Which operators carry a lower bound: 8 electrons in 7 orbitals of SiF⁺ at 3.40 Å

SiF⁺, with its nuclei 3.40 Å apart along z. We keep 8 electrons in 7 atom-centred combinations of RHF/cc-pVDZ orbitals, and freeze the other 14. They are 1 = p(Si→F), 2 = p(F→Si), 3 = px(F), 4 = py(F), 5 = s(Si), 6 = px(Si), 7 = py(Si).

Let a_p and b_p remove an up and a down electron from orbital p, and E_pq = a_p†a_q + b_p†b_q. Then H = Σ h_pq E_pq + ½ Σ (pq|rs) (E_pq E_rs − δ_qr E_ps) is defined by these rounded integrals, with h_pq = h_qp and (pq|rs) = (qp|rs) = (rs|pq). Any others are set to zero. That can drop small repulsion integrals, apart from their mean field, which we add to h. With that and the rounding, this H is only a model of the active space. Energies are in millihartree.
h11 = −2140, h22 = −4587, h33 = −4636, h44 = −4636, h55 = −2385, h66 = −2015, h77 = −2015, h12 = 38, h15 = −172, h25 = 13, h36 = 10, h47 = 10
(11|11) = 374, (11|22) = 182, (11|33) = 174, (11|44) = 174, (11|55) = 380, (11|66) = 331, (11|77) = 331, (22|22) = 869, (22|33) = 799, (22|44) = 799, (22|55) = 156, (22|66) = 154, (22|77) = 154, (33|33) = 906, (33|44) = 816, (33|55) = 150, (33|66) = 149, (33|77) = 149, (44|44) = 906, (44|55) = 150, (44|66) = 149, (44|77) = 149, (55|55) = 443, (55|66) = 385, (55|77) = 385, (66|66) = 374, (66|77) = 332, (77|77) = 374
(12|12) = 2, (15|15) = 78, (16|16) = 21, (17|17) = 21, (23|23) = 44, (24|24) = 44, (34|34) = 45, (56|56) = 82, (57|57) = 82, (67|67) = 21
(11|15) = 15, (22|12) = −13, (22|15) = 31, (22|25) = −4, (22|36) = −3, (22|47) = −3, (33|12) = −13, (33|15) = 28, (33|25) = −4, (33|36) = −4, (33|47) = −3, (44|12) = −13, (44|15) = 28, (44|25) = −4, (44|36) = −3, (44|47) = −4, (55|12) = −4, (55|15) = −10, (55|25) = −2, (66|12) = −2, (66|15) = 3, (66|25) = −2, (77|12) = −2, (77|15) = 3, (77|25) = −2
(12|15) = 4, (15|25) = −3, (16|56) = 4, (17|57) = 4

E₀ is the lowest energy of this finite-basis H for 8 electrons with total spin 0. ⟨H⟩ is linear in the moments γ_pq = ⟨E_pq⟩ and Γ(pq|rs) = ⟨E_pq E_rs⟩ − δ_qr γ_ps, the spin-free one- and two-electron reduced density matrices (RDMs). As H is real, we can take the state to be real, with γ_pq = γ_qp and Γ(pq|rs) = Γ(rs|pq) = Γ(qp|sr). Minimizing ⟨H⟩ over all values of the moments that meet a chosen set of necessary conditions is a semidefinite program, and gives a lower bound (the variational 2-RDM method, or bootstrap).

Our operators are the excitations E_pq, the triplet excitations M_pq = √6 b_p†a_q, the singlet pairs S_pq = b_q a_p + b_p a_q, the triplet pairs T_pq = √6 a_q a_p, the hole pairs S† and T†, and c_p = √2 a_p and c†. The square roots only clear fractions. Averaging a state over all directions of its spin leaves γ and Γ unchanged, so we always do so, for trial states too. Then γ and Γ determine the averages of our operators' products. Normal ordering gives
⟨E_pq†E_rs⟩ = δ_pr γ_qs + Γ(qp|rs)
⟨M_pq†M_rs⟩ = 3δ_pr γ_qs − Γ(qp|rs) − 2Γ(qs|rp)
⟨S_pq†S_rs⟩ = Γ(pr|qs) + Γ(ps|qr)
⟨T_pq†T_rs⟩ = Γ(pr|qs) − Γ(ps|qr)
For holes, add 2δ_pq w_rs + 2δ_rs w_pq − δ_ps w_rq − δ_rq w_ps to each Γ(pq|rs), where w = δ − γ.

The N-representability conditions that we impose are:
- Sum rules, two for the number of electrons and one for the total spin: R = Σ γ_pp − 8, R_pq = Σ_r Γ(pq|rr) − 7γ_pq and V_pq = Σ_r Γ(pr|rq) + 2γ_pq are zero.
- Box bounds: 0 ≤ γ_pp ≤ 2, 0 ≤ Γ(pp|qq) ≤ 4, and any other γ is within ±1 and Γ within ±2.
- ⟨A†A⟩ ≥ 0 for each single operator A above.
- The square O†O has ⟨O†O⟩ ≥ 0 for every real combination O of the operators in a chosen basis, so that their moment matrix ⟨A†B⟩ is positive semidefinite. It has a block for each type of operator, and the constant 1 counts as type E. Complete blocks give the P (S, T), Q (S†, T†) and G (E, M) conditions.

This H is small enough to diagonalize, so we do that first. To make a trial state, we take the main kets of the exact lowest state, and optimize and round their amplitudes. This trial state, which we don't normalize, gives an upper bound. In its kets, pq creates the singlet pair a_p†b_q† + a_q†b_p†, and pp creates a_p†b_p†.
ψ = 50|12 33 44 55⟩ + 38|22 33 47 55⟩ + 38|22 36 44 55⟩ + 14|22 33 44 55⟩ − 6|12 33 44 66⟩ − 6|12 33 44 77⟩ − 5|22 33 47 66⟩ − 5|22 36 44 77⟩ − 4|11 22 33 47⟩ − 4|11 22 36 44⟩ − 4|11 25 33 44⟩ + 3|11 33 44 55⟩ + 3|15 22 33 47⟩ + 3|15 22 36 44⟩ + 2|12 33 47 55⟩ + 2|12 36 44 55⟩ − 2|22 33 44 66⟩ − 2|22 33 44 77⟩
Its energy is U ≈ −18462.304. The orbitals hold 0.48, 1.54, 1.74, 1.74, 1.94, 0.29 and 0.29 electrons, each rounded separately. By the gap we mean U minus the lower bound, and by a gain or loss a rise or fall of the lower bound. We also use E₀ to judge our progress and decide when to stop.

We start with all 211 operators in the basis. The bound is then −18467.01, and the gap is 4.71. Adding the T1 and T2 conditions as well, ⟨O†O + OO†⟩ ≥ 0 for every cubic O, would leave 0.598. The question is which of our operators the bound needs, if we let the gap grow to a limit of about 22. Choices are made before rounding, and ties or very near ties are broken arbitrarily. Gains, losses and computed bounds follow from the rounded gaps, so a very small gain or loss shows as zero. Moments, matrix entries, weights and other diagnostics are each rounded from unrounded values, so they can disagree in the last digits, or show as zero when small. Numbers are computed in floating point unless they are called proved. Proved bounds are rounded outwards, and the windows between them come from the printed numbers. By the minimizer we mean the optimal moments, taken near their analytic centre if they aren't unique.

Leaving aside the smallest blocks:
block | operators | gap without it | gap with no other block
E | 50 | 630 | 112.6
M | 49 | 11.85 | 960
S | 28 | 12.73 | 1119
S† | 28 | 60.0 | 939
T | 21 | 4.71 | 2130
T† | 21 | 6.08 | 2096

The dual solution is a certificate: it writes ⟨H⟩ as the bound plus nonnegative terms, such as weighted squares. A term's slack is its value in ψ, so the slacks add up to the gap and show where the bound, or ψ, falls short. In a tight certificate, an operator's square can therefore have a large weight only if the operator nearly annihilates ψ. A certificate's split into squares isn't unique, so squares that we quote in different places can come from different splits.

These are some of the certificate's main squares:
weight | operator | slack
359 | E22 + 0.96 E33 + 0.96 E44 − 4.98 + … | 0.48
118 | S55† + 0.15 S11† + 0.14 S66† + 0.14 S77† + … | 1.30
88 | M66 + M77 + 0.99 M11 + 0.96 M33 + … | 0.54
45 | E56 + 0.13 E65 − 0.11 E26 + 0.06 E16 + … | 0.58
45 | E57 + 0.13 E75 − 0.11 E27 + 0.06 E17 + … | 0.58
41 | E51 + 0.21 E11 + 0.1 E15 − 0.11 + … | 0.93
2.9 | S66 + S77 + 0.95 S11 + 0.3 S55 + … | 0.05
0.91 | E21 − 0.67 E36 − 0.67 E47 − 1.33 + … | 0.02
The sum E22 + E33 + E44 counts the electrons in p(F→Si), px(F) and py(F) together, and that number fluctuates much less than its parts: its variance is 0.021 in ψ, against 0.25 for E22 alone.
To see why S55† and S66† go together, note that S55†|12 33 44 66⟩ = S66†|12 33 44 55⟩. These kets have amplitudes −6 and 50 in ψ, so they cancel in S55† + 0.12 S66†. Its square averages to 0.068 in ψ, against 0.11 for S55† alone.
The sum M33 + M66 is √6 times the spin-lowering operator of px(F) and px(Si) together, whose spins largely cancel: its square averages to 0 in ψ, against 0.79 for M66 alone.

We first remove the whole of blocks T, c and c†, which leaves a gap of 4.71. We then try removing each operator in turn, and drop E13, E14, E23, E24, E31, E32, E34, E35, E37, E41, E42, E43, E45, E46, E53, E54, E55, E61, E64, E67, E71, E73, E76, M13, M14, M31, M32, M34, M35, M36, M37, M41, M42, M43, M45, M46, M53, M54, M55, M61, M62, M64, M65, M67, M71, M72, M73, M75, M76, S12, S13, S14, S16, S17, S22, S23, S24, S25, S26, S27, S33, S34, S35, S36, S37, S44, S45, S46, S47, S56, S57, S67, S36†, S47†, S56†, S57†, S67†, T36†, T47†, T56†, T57† and T67†, which add little. That leaves a gap of 4.82. From here we remove one operator at a time. Removing an operator is like adding an infinite ε to its diagonal entry in the moment matrix. As ε grows, the bound falls at the rate Z, the operator's diagonal entry in the certificate's Gram matrix. But Z shrinks as other operators take over, at first over the range r = −Z/(dZ/dε). So Zr is a rough guide to the loss. It is usually too low, and far too low if the others can't take over fully. One extra solve gives Z and r for every operator, from the interior-point solver's Hessian on the central path at a barrier weight of gap/200. The first time, we try every removal by solving again. After that we try the four with the least Zr, five at random, and those that lost least when last tried. We take the one that loses least, and the tables show it with a random sample of the others that we tried.

Next we remove these, with the gap after each: M63 → 4.82; M23 → 4.82; M24 → 4.82; M16 → 4.82; M17 → 4.83; M74 → 4.83; M47 → 4.84; S15 → 4.85; T15† → 4.87; S35† → 4.90; S45† → 4.90; M26 → 4.93; M56 → 4.93; M27 → 4.93; M57 → 4.93; T12† → 4.94; T25† → 4.94; M12 → 4.98; M52 → 5.02.

With 75 operators left, the gap is 5.02. We try 14 removals, and show 8.
operator | Z | r | Zr | loss
E15 | 0.51 | 0.82 | 0.42 | 0.59
E27 | 0.75 | 0.10 | 0.075 | 0.39
E62 | 0.029 | 1.7 | 0.049 | 0.08
E72 | 0.029 | 1.7 | 0.049 | 0.08
E77 | 2.9 | 0.39 | 1.1 | 6.35
M15 | 0.58 | 6.1 | 3.5 | 4.51
T16† | 0.0081 | 4.1 | 0.033 | 0.18
T17† | 0.0081 | 4.1 | 0.033 | 0.18
We remove E62, which moves an electron from p(F→Si) to px(Si).
The new minimizer has Γ(26|56) = 0.10 (0.00 in ψ; coefficient 0 in ⟨H⟩) and Γ(16|26) = 0.32 (0.00 in ψ; coefficient 0 in ⟨H⟩). For A = E56, B = E16, C = E62 and D = E65,
⟨A†A⟩ = γ66 + Γ(56|65) = 0.028
⟨A†B⟩ = Γ(16|65) = −0.019, ⟨B†B⟩ = γ66 + Γ(16|61) = 0.29
⟨A†C⟩ = Γ(26|56) = 0.097, ⟨B†C⟩ = Γ(16|26) = 0.32, ⟨C†C⟩ = γ22 + Γ(26|62) = 1.26
⟨A†D⟩ = Γ(56|56) = −0.210, ⟨B†D⟩ = Γ(16|56) = −0.02, ⟨C†D⟩ = γ25 + Γ(26|65) = 0.00, ⟨D†D⟩ = γ55 + Γ(56|65) = 1.64
So O = A + 0.2B − 0.1C + 0.1D has ⟨O†O⟩ = −0.014, against 0.029 in ψ.

Next we remove E72, which leaves a gap of 5.10.

With 73 operators left, the gap is 5.10. We try 12 removals, and show 7.
operator | Z | r | Zr | loss
S66 | 3.2 | 0.38 | 1.2 | 17.33
S17† | 0.022 | 1.3 | 0.029 | 0.16
S26† | 0.11 | 0.40 | 0.044 | 0.14
S27† | 0.11 | 0.40 | 0.044 | 0.14
S37† | 0.18 | 0.31 | 0.056 | 0.12
T17† | 0.0081 | 4.1 | 0.033 | 0.16
T37† | 0.15 | 0.43 | 0.065 | 0.12
We remove S37†, which puts a singlet pair into px(F) and py(Si).
The new minimizer has Γ(34|76) = 0.43 (−0.26 in ψ; coefficient 0 in ⟨H⟩). For A = S37† and B = S46†,
⟨A†A⟩ = 2 − γ33 − γ77 + Γ(33|77) + Γ(37|73) = 0.25
⟨A†B⟩ = Γ(34|76) + Γ(36|74) = 0.94, ⟨B†B⟩ = 2 − γ44 − γ66 + Γ(44|66) + Γ(46|64) = 0.28
So O = A − B has ⟨O†O⟩ = −1.4, against 0 in ψ.

Next we remove these, with the gap after each: T37† → 5.22; S46† → 5.34; T46† → 5.34; S26† → 5.39; S34† → 5.39; T26† → 5.39; S27† → 5.43; T27† → 5.43; T34† → 5.43.

With 63 operators left, the gap is 5.43. We try 9 removals, and show 5.
operator | Z | r | Zr | loss
E36 | 1.3 | 1.5 | 2.0 | 12.77
M15 | 0.58 | 5.5 | 3.2 | 4.38
S11 | 2.9 | 0.57 | 1.7 | 16.79
S16† | 0.022 | 1.4 | 0.031 | 0.21
S44† | 51 | 0.0016 | 0.082 | 178.0
We remove S16†, which puts a singlet pair into p(Si→F) and px(Si).
The new minimizer has Γ(12|63) = −0.44 (0.01 in ψ; coefficient 0 in ⟨H⟩) and Γ(13|62) = −0.45 (0.00 in ψ; coefficient 0 in ⟨H⟩). For A = S23† and B = S16†,
⟨A†A⟩ = 2 − γ22 − γ33 + Γ(22|33) + Γ(23|32) = 0.00
⟨A†B⟩ = Γ(12|63) + Γ(13|62) = −0.89, ⟨B†B⟩ = 2 − γ11 − γ66 + Γ(11|66) + Γ(16|61) = 1.26
So O = A + 0.5B has ⟨O†O⟩ = −0.58, against 0.32 in ψ.

Next we remove these, with the gap after each: T16† → 5.64; E52 → 5.86.

With 60 operators left, the gap is 5.86. We try 15 removals, and show 5.
operator | Z | r | Zr | loss
E12 | 0.62 | 2.2 | 1.4 | 2.29
E33 | 344 | 0.20 | 69 | 326
M21 | 1.9 | 0.14 | 0.27 | 0.87
M44 | 74 | 0.91 | 67 | 8.89
S17† | 0.024 | 1.4 | 0.034 | 0.22
We remove S17†, which puts a singlet pair into p(Si→F) and py(Si).
The new minimizer has Γ(12|74) = −0.48 (0.01 in ψ; coefficient 0 in ⟨H⟩) and Γ(14|72) = −0.49 (0.00 in ψ; coefficient 0 in ⟨H⟩). For A = S24† and B = S17†,
⟨A†A⟩ = 2 − γ22 − γ44 + Γ(22|44) + Γ(24|42) = 0.00
⟨A†B⟩ = Γ(12|74) + Γ(14|72) = −0.96, ⟨B†B⟩ = 2 − γ11 − γ77 + Γ(11|77) + Γ(17|71) = 1.28
So O = A + 0.5B has ⟨O†O⟩ = −0.64, against 0.32 in ψ.

Next we remove T17†, which leaves a gap of 6.08.

With 58 operators left, the gap is 6.08. We try 10 removals, and show 8.
operator | Z | r | Zr | loss
E22 | 364 | 0.20 | 73 | 323
E25 | 0.32 | 0.71 | 0.23 | 1.29
M15 | 0.63 | 6.0 | 3.8 | 4.60
M51 | 0.95 | 0.17 | 0.16 | 0.48
S12† | 0.37 | 0.74 | 0.27 | 0.98
S33† | 52 | 0.0018 | 0.094 | 178.2
S44† | 52 | 0.0018 | 0.094 | 178.2
T45† | 1.0 | 0.061 | 0.061 | 0.52
We remove M51, which moves an electron from p(Si→F) to s(Si) and flips its spin.
The new minimizer has Γ(11|25) = −0.13 (−0.01 in ψ; coefficient 0 in ⟨H⟩), γ11 = 0.449 (0.477 in ψ), Γ(11|22) = 0.49, Γ(11|55) = 0.83, Γ(12|21) = 0.33, Γ(12|51) = 0.00 and Γ(15|51) = −0.41. For O = M21 − 0.9 M51,
⟨O†O⟩ = [3γ11 − 2Γ(11|22) − Γ(12|21)] + 0.81[3γ11 − 2Γ(11|55) − Γ(15|51)] + 1.8[2Γ(11|25) + Γ(12|51)] = 0.04 + 0.08 − 0.47 = −0.35, against 0.066 in ψ.

With 57 operators left, the gap is 6.56. We try 10 removals, and show 8.
operator | Z | r | Zr | loss
E15 | 0.57 | 0.86 | 0.49 | 0.83
E27 | 0.80 | 0.11 | 0.088 | 0.28
E63 | 0.076 | 2.3 | 0.17 | 2.86
S22† | 62 | 0.025 | 1.6 | 182.7
S23† | 106 | 0.0036 | 0.38 | 1.10
S33† | 52 | 0.0019 | 0.10 | 178.1
S55† | 109 | 0.59 | 64 | 21.62
T35† | 0.92 | 0.057 | 0.052 | 0.24
We remove T35†, which puts a triplet pair into px(F) and s(Si).
The new minimizer has γ25 = 0.018 (−0.006 in ψ; coefficient 26 in ⟨H⟩) and γ22 = 1.559 (1.543 in ψ). For A = T23† and B = T35†,
⟨A†A⟩ = 6 − 3γ22 − 3γ33 + Γ(22|33) − Γ(23|32) = 0.00
⟨A†B⟩ = 3γ25 + Γ(23|35) − Γ(25|33) = 0.080, ⟨B†B⟩ = 6 − 3γ33 − 3γ55 + Γ(33|55) − Γ(35|53) = 0.04
So O = A − 0.8B has ⟨O†O⟩ = −0.10, against 0.024 in ψ.

Next we remove T45†, which leaves a gap of 6.80.

With 55 operators left, the gap is 6.80. We try 11 removals, and show 7.
operator | Z | r | Zr | loss
E15 | 0.58 | 0.87 | 0.50 | 0.82
E21 | 4.4 | 5.9 | 26 | 46.1
E26 | 0.72 | 0.076 | 0.055 | 0.22
E27 | 0.72 | 0.076 | 0.055 | 0.22
E74 | 0.074 | 2.2 | 0.16 | 2.78
S12† | 1.0 | 1.3 | 1.3 | 2.05
S77† | 2.6 | 6.9 | 18 | 19.94
We remove E26, which moves an electron from px(Si) to p(F→Si).
The new minimizer has Γ(26|65) = 0.51 (0.00 in ψ; coefficient 0 in ⟨H⟩), γ66 = 0.31, Γ(26|62) = −0.31 and Γ(56|65) = −0.28. For O = E26 − E56,
⟨O†O⟩ = [γ66 + Γ(26|62)] + [γ66 + Γ(56|65)] − 2Γ(26|65) = 0.00 + 0.03 − 1.02 = −0.99, against 0.04 in ψ.

Next we remove E27, which leaves a gap of 7.06.

With 53 operators left, the gap is 7.06. We try 11 removals, and show 5.
operator | Z | r | Zr | loss
M21 | 1.6 | 0.076 | 0.12 | 0.51
S55 | 0.31 | 1.8 | 0.56 | 0.97
S33† | 52 | 0.0021 | 0.11 | 178.1
S55† | 105 | 0.60 | 63 | 21.28
T13† | 0.30 | 1.7 | 0.51 | 1.39
We remove M21, which moves an electron from p(Si→F) to p(F→Si) and flips its spin.
The new minimizer has Γ(11|12) = −0.24 (0.03 in ψ; coefficient 0 in ⟨H⟩). For A = M21, B = M11 and C = M22,
⟨A†A⟩ = 3γ11 − 2Γ(11|22) − Γ(12|21) = 0
⟨A†B⟩ = −3Γ(11|12) = 0.72, ⟨B†B⟩ = 3γ11 − 3Γ(11|11) = 1.42
⟨A†C⟩ = 3γ12 − 3Γ(12|22) = 0.08, ⟨B†C⟩ = −Γ(11|22) − 2Γ(12|21) = −1.48, ⟨C†C⟩ = 3γ22 − 3Γ(22|22) = 1.58
So O = A − 0.8B − 0.6C has ⟨O†O⟩ = −1.2, against 0.11 in ψ.

With 52 operators left, the gap is 7.57. We try 16 removals, and show 6.
operator | Z | r | Zr | loss
E15 | 0.59 | 0.91 | 0.54 | 0.73
E51 | 50 | 0.14 | 7.0 | 11.36
E75 | 0.92 | 0.87 | 0.80 | 1.46
S33† | 50 | 0.0022 | 0.11 | 178.1
S44† | 50 | 0.0022 | 0.11 | 178.1
T23† | 67 | 0.022 | 1.5 | 1.47
We remove E15, which moves an electron from s(Si) to p(Si→F).
The new minimizer has γ11 = 0.44 (0.48 in ψ) and Γ(15|15) = −0.19 (−0.11 in ψ; coefficient 78 in ⟨H⟩). For A = E51, B = E15, C = E21 and D = E22,
⟨A†A⟩ = γ11 + Γ(15|51) = 0.0267
⟨A†B⟩ = Γ(15|15) = −0.187, ⟨B†B⟩ = γ55 + Γ(15|51) = 1.49
⟨A†C⟩ = Γ(12|51) = −0.041, ⟨B†C⟩ = Γ(12|15) = −0.05, ⟨C†C⟩ = γ11 + Γ(12|21) = 0.76
⟨A†D⟩ = Γ(15|22) = 0.155, ⟨B†D⟩ = Γ(15|22) = 0.15, ⟨C†D⟩ = γ12 + Γ(12|22) = 0.36, ⟨D†D⟩ = γ22 + Γ(22|22) = 2.77
So O = A + 0.1B + 0.1C − 0.08D has ⟨O†O⟩ = −0.013, against 0.024 in ψ.

Next we remove S55, which leaves a gap of 9.19.

With 50 operators left, the gap is 9.19. We try 11 removals, and show 5.
operator | Z | r | Zr | loss
E65 | 0.67 | 0.81 | 0.54 | 1.16
E75 | 0.67 | 0.81 | 0.54 | 1.16
S13† | 0.33 | 0.52 | 0.17 | 1.52
S33† | 50 | 0.0025 | 0.13 | 178.1
T24† | 69 | 0.024 | 1.7 | 1.52
We remove E65, which moves an electron from s(Si) to px(Si).
The new minimizer has γ66 = 0.225 (0.29 in ψ), γ55 = 1.89, Γ(56|56) = −0.24 and Γ(56|65) = −0.222. For O = E56 + 0.1 E65,
⟨O†O⟩ = [γ66 + Γ(56|65)] + 0.01[γ55 + Γ(56|65)] + 0.2Γ(56|56) = 0.003 + 0.017 − 0.048 = −0.028, against 0.012 in ψ.

With 49 operators left, the gap is 10.35. We try 10 removals, and show 8.
operator | Z | r | Zr | loss
1 | 8855 | 0.012 | 106 | 343
E33 | 337 | 0.18 | 61 | 341
E75 | 0.48 | 0.78 | 0.37 | 0.63
S13† | 0.35 | 0.47 | 0.16 | 1.39
S14† | 0.35 | 0.49 | 0.17 | 1.42
S24† | 97 | 0.0035 | 0.34 | 1.42
S33† | 50 | 0.0028 | 0.14 | 178.1
S44† | 50 | 0.0028 | 0.14 | 178.1
We remove E75, which moves an electron from s(Si) to py(Si).
The new minimizer has Γ(57|75) = −0.289 (−0.256 in ψ; coefficient 82 in ⟨H⟩), γ55 = 1.89, γ77 = 0.295 and Γ(57|57) = −0.22. For O = E57 + 0.1 E75,
⟨O†O⟩ = [γ77 + Γ(57|75)] + 0.01[γ55 + Γ(57|75)] + 0.2Γ(57|57) = 0.006 + 0.016 − 0.044 = −0.022, against 0.012 in ψ.

With 48 operators left, the gap is 10.98. We try 9 removals, and show 5.
operator | Z | r | Zr | loss
E11 | 7.3 | 0.39 | 2.8 | 20.2
M11 | 85 | 0.48 | 41 | 14.83
S13† | 0.36 | 0.47 | 0.17 | 1.34
S24† | 96 | 0.0035 | 0.34 | 1.34
S44† | 50 | 0.0030 | 0.15 | 178.1
We remove S13†, which puts a singlet pair into p(Si→F) and px(F).
The new minimizer has Γ(13|32) = −0.40 (−0.19 in ψ; coefficient 0 in ⟨H⟩). For A = S23† and B = S13†,
⟨A†A⟩ = 2 − γ22 − γ33 + Γ(22|33) + Γ(23|32) = 0
⟨A†B⟩ = −γ12 + Γ(12|33) + Γ(13|32) = −0.30, ⟨B†B⟩ = 2 − γ11 − γ33 + Γ(11|33) + Γ(13|31) = 0.24
So O = A + 0.7B has ⟨O†O⟩ = −0.30, against 0.11 in ψ.

Next we remove these, with the gap after each: T13† → 12.32; S23† → 12.32; T23† → 12.32; S14† → 12.34; S24† → 12.34; T14† → 12.34; T24† → 12.34.

With 40 operators left, the gap is 12.34. We try 11 removals, and show 6.
operator | Z | r | Zr | loss
E66 | 2.7 | 0.25 | 0.68 | 9.31
M44 | 77 | 1.1 | 85 | 18.2
S66 | 2.0 | 0.54 | 1.1 | 13.24
S77 | 2.0 | 0.54 | 1.1 | 13.24
S12† | 0.69 | 1.1 | 0.76 | 1.37
S33† | 50 | 0.0034 | 0.17 | 178.2
We remove S12†, which puts a singlet pair into p(Si→F) and p(F→Si).
The new minimizer has Γ(11|25) = −0.29 (−0.01 in ψ; coefficient 0 in ⟨H⟩) and Γ(12|51) = −0.11 (0.01 in ψ; coefficient 8 in ⟨H⟩). For A = S15†, B = S12† and C = S11†,
⟨A†A⟩ = 2 − γ11 − γ55 + Γ(11|55) + Γ(15|51) = 0.05
⟨A†B⟩ = −γ25 + Γ(11|25) + Γ(12|51) = −0.46, ⟨B†B⟩ = 2 − γ11 − γ22 + Γ(11|22) + Γ(12|21) = 1.02
⟨A†C⟩ = −2γ15 + 2Γ(11|15) = −0.19, ⟨B†C⟩ = −2γ12 + 2Γ(11|12) = −0.61, ⟨C†C⟩ = 4 − 4γ11 + 2Γ(11|11) = 1.97
So O = A + 0.5B + 0.2C has ⟨O†O⟩ = −0.27, against 0.23 in ψ.

With 39 operators left, the gap is 13.71. We try 10 removals, and show 7.
operator | Z | r | Zr | loss
1 | 9130 | 0.012 | 110 | 343
E57 | 16 | 0.038 | 0.61 | 4.41
E63 | 0.12 | 1.7 | 0.20 | 2.33
E66 | 4.4 | 0.22 | 1.0 | 12.14
E74 | 0.12 | 1.7 | 0.20 | 2.33
M25 | 0.52 | 1.3 | 0.68 | 3.42
S33† | 49 | 0.0039 | 0.19 | 178.2
We remove E63, which moves an electron from px(F) to px(Si). That makes E36 matter more: its loss rises from 14.01 to 42.3.
The new minimizer has Γ(36|44) = 1.50 (0.26 in ψ; coefficient −6 in ⟨H⟩) and γ36 = 0.81 (0.13 in ψ; coefficient 20 in ⟨H⟩). For A = E36, B = E66, C = E63 and D = E44,
⟨A†A⟩ = γ66 + Γ(36|63) = 0.70
⟨A†B⟩ = Γ(36|66) = 0.24, ⟨B†B⟩ = γ66 + Γ(66|66) = 0.41
⟨A†C⟩ = Γ(36|36) = 0.00, ⟨B†C⟩ = γ36 + Γ(36|66) = 1.05, ⟨C†C⟩ = γ33 + Γ(36|63) = 1.97
⟨A†D⟩ = Γ(36|44) = 1.50, ⟨B†D⟩ = Γ(44|66) = 0.76, ⟨C†D⟩ = Γ(36|44) = 1.50, ⟨D†D⟩ = γ44 + Γ(44|44) = 3.58
So O = A − B + 0.8C − 0.5D has ⟨O†O⟩ = −0.83, against 2.8 in ψ.

With 38 operators left, the gap is 16.04. We try 10 removals, and show 6.
operator | Z | r | Zr | loss
E57 | 16 | 0.039 | 0.62 | 4.04
E74 | 0.12 | 1.8 | 0.22 | 2.16
M25 | 0.56 | 1.2 | 0.67 | 3.36
M77 | 91 | 0.48 | 44 | 18.8
S11 | 2.1 | 0.65 | 1.4 | 12.59
S44† | 49 | 0.0044 | 0.22 | 178.2
We remove E74, which moves an electron from py(F) to py(Si).
The new minimizer has γ47 = 0.76 (0.13 in ψ; coefficient 20 in ⟨H⟩) and Γ(33|47) = 1.25 (0.26 in ψ; coefficient −6 in ⟨H⟩). For A = E36, B = E77, C = E74 and D = E33,
⟨A†A⟩ = γ66 + Γ(36|63) = 0.60
⟨A†B⟩ = Γ(36|77) = 0.30, ⟨B†B⟩ = γ77 + Γ(77|77) = 0.39
⟨A†C⟩ = Γ(36|47) = 0, ⟨B†C⟩ = γ47 + Γ(47|77) = 0.97, ⟨C†C⟩ = γ44 + Γ(47|74) = 1.93
⟨A†D⟩ = γ36 + Γ(33|36) = 1.34, ⟨B†D⟩ = Γ(33|77) = 0.71, ⟨C†D⟩ = Γ(33|47) = 1.25, ⟨D†D⟩ = γ33 + Γ(33|33) = 3.07
So O = A − 0.9B + 0.7C − 0.5D has ⟨O†O⟩ = −0.71, against 2.4 in ψ.

Next we remove M25, which leaves a gap of 21.44.

Every removal that we try now would take the gap past our limit, so we stop. A check of all the removals shows that the cheapest, of E16, would raise it to 25.69. We end with these 36 operators, for which the bound is −18483.74 and the gap is 21.44:
Block E: 1, E11, E12, E16, E17, E21, E22, E25, E33, E36, E44, E47, E51, E56, E57, E66, E77
Block M: M11, M15, M22, M33, M44, M66, M77
Block S: S11, S66, S77
Block S†: S11†, S15†, S22†, S25†, S33†, S44†, S55†, S66†, S77†

Losses don't add. Two operators that can stand in for each other lose more together than the sum, and two that need each other lose less. We try a random 40 of the 303 pairs that share an orbital or a block. These are the three that lose most relative to the sum, the two that lose least, and two more at random:
A | B | without A | without B | without both
E11 | E44 | 26.6 | 387 | 409
E12 | E16 | 31.8 | 4.25 | 35.5
E16 | M66 | 4.25 | 15.8 | 31.0
E56 | M66 | 4.25 | 15.8 | 31.0
M33 | M44 | 15.8 | 15.8 | 15.8
M66 | M77 | 15.8 | 15.8 | 15.8
S11 | S11† | 11.1 | 159.3 | 241.8

For a proof in whole numbers, we take the conditions that we chose, and leave out operators or split blocks wherever that loses little. We then search for whole numbers near their sum-of-squares certificate for 20⟨H⟩, by lattice reduction and simulated annealing, having found nothing good enough for 2⟨H⟩, 4⟨H⟩ or 10⟨H⟩. Each Gram matrix Z below is given by its lower triangle. It is positive semidefinite, since in Gaussian elimination no pivot is negative, and a zero pivot has only zeros beside it, and so Σ Z_AB ⟨A†B⟩ ≥ 0.

1: 173320
E22: −35061 7112
E33: −33485 6781 6501
E44: −33275 6737 6425 6421
E51: −3864 754 687 687 761
E77: −3209 592 577 596 169 297
E66: −3196 590 594 575 169 279 291
E11: −4427 861 817 817 328 237 230 265
E21: 3294 −673 −648 −642 80 −37 −39 −31 100
E25: 1112 −196 −196 −196 −60 −156 −156 −116 14 96
E36: 282 −60 −80 −60 0 0 0 0 0 0 76
E47: 281 −60 −60 −80 0 0 0 0 0 0 0 76
E12: −2112 433 408 402 78 17 19 51 −34 0 0 0 31
Pivots: 173320, 19, 29, 30, 445, 50, 9.2, 2.5, 0.91, 1.9, 15, 0.26, 0.03

E56: 332
E16: 44 7
Pivots: 332, 1.2

E57: 324
E17: 44 7
Pivots: 324, 1.0

M77: 2076
M66: 2059 2072
M11: 1881 1879 1712
M33: 1837 1854 1679 1661
M44: 1856 1835 1679 1636 1661
M22: 1764 1762 1605 1575 1574 1506
M15: −169 −169 −154 −151 −151 −144 14
Pivots: 2076, 30, 1.7, 1.1, 0.55, 0.28, 0.02

S66: 48
S77: 34 48
S11: 37 37 35
Pivots: 48, 24, 1.6

S55†: 2423
S44†: 0 2103
S33†: 0 225 2063
S22†: 0 220 220 1524
S15†: 190 0 0 0 224
S25†: −78 0 0 0 −60 196
S66†: 410 0 0 0 40 0 71
S77†: 410 0 0 0 40 0 71 71
S11†: 390 0 0 27 45 1 68 68 66
Pivots: 2423, 2103, 2039, 1482, 209, 180, 0.04, 0, 0.08

Single squares, with |O|² = O†O: 95|E41|² + 95|E31|² + 3677|S34†|² + 3183|S24†|² + 3142|S23†|² + 2265|T34†|² + 1747|T24†|² + 1702|T23†|²
Sum rules: −13494 R + 4804 R11 − 40 R12 − 556 R15 + 324 R22 + 232 R25 + 400 R33 + 400 R44 + 2600 R55 + 5100 R66 + 5100 R77 + 3605 V11 − 604 V15 + 2724 V22 + 3016 V33 + 3016 V44 − 3016 V55 + 4324 V66 + 4332 V77
Subtract the averages of all these from 20⟨H⟩. For example, these coefficients of 20⟨H⟩ split as follows:
γ12: 1520 = 1120 (E) + 120 (S†) + 280 (sum rules)
γ15: −6880 = −7700 (E) − 924 (M) − 940 (S†) + 2684 (sum rules)
Γ(15|51): 1560 = 761 (E) − 14 (M) + 224 (S†) + 589 (sum rules)
Γ(23|32): 880 = 1440 (single squares) − 6300 (M) + 5740 (sum rules)
Γ(24|42): 880 = 1436 (single squares) − 6296 (M) + 5740 (sum rules)
Γ(34|43): 900 = 1412 (single squares) − 6544 (M) + 6032 (sum rules)
Γ(56|65): 1640 = 332 (E) + 1308 (sum rules)
Γ(57|75): 1640 = 324 (E) + 1316 (sum rules)
The remainder is −369684 + 2γ11 − γ22 − 4γ36 − 4γ44 − 2γ47 + 14Γ(11|66) + 4Γ(11|77) + 3Γ(66|66) + Γ(77|77), which by the box bounds is at least −369700.
So E₀ ≥ −369700/20. The computed bound was −18483.74, so this shorter proof gives up 1.26.

With the trial state, we have proved −18485.00 ≤ E₀ ≤ −18462.30, a window of 22.70. Our earlier diagonalization gave E₀ ≈ −18462.86, so the lower bound is off by 22.14 and the upper by 0.56.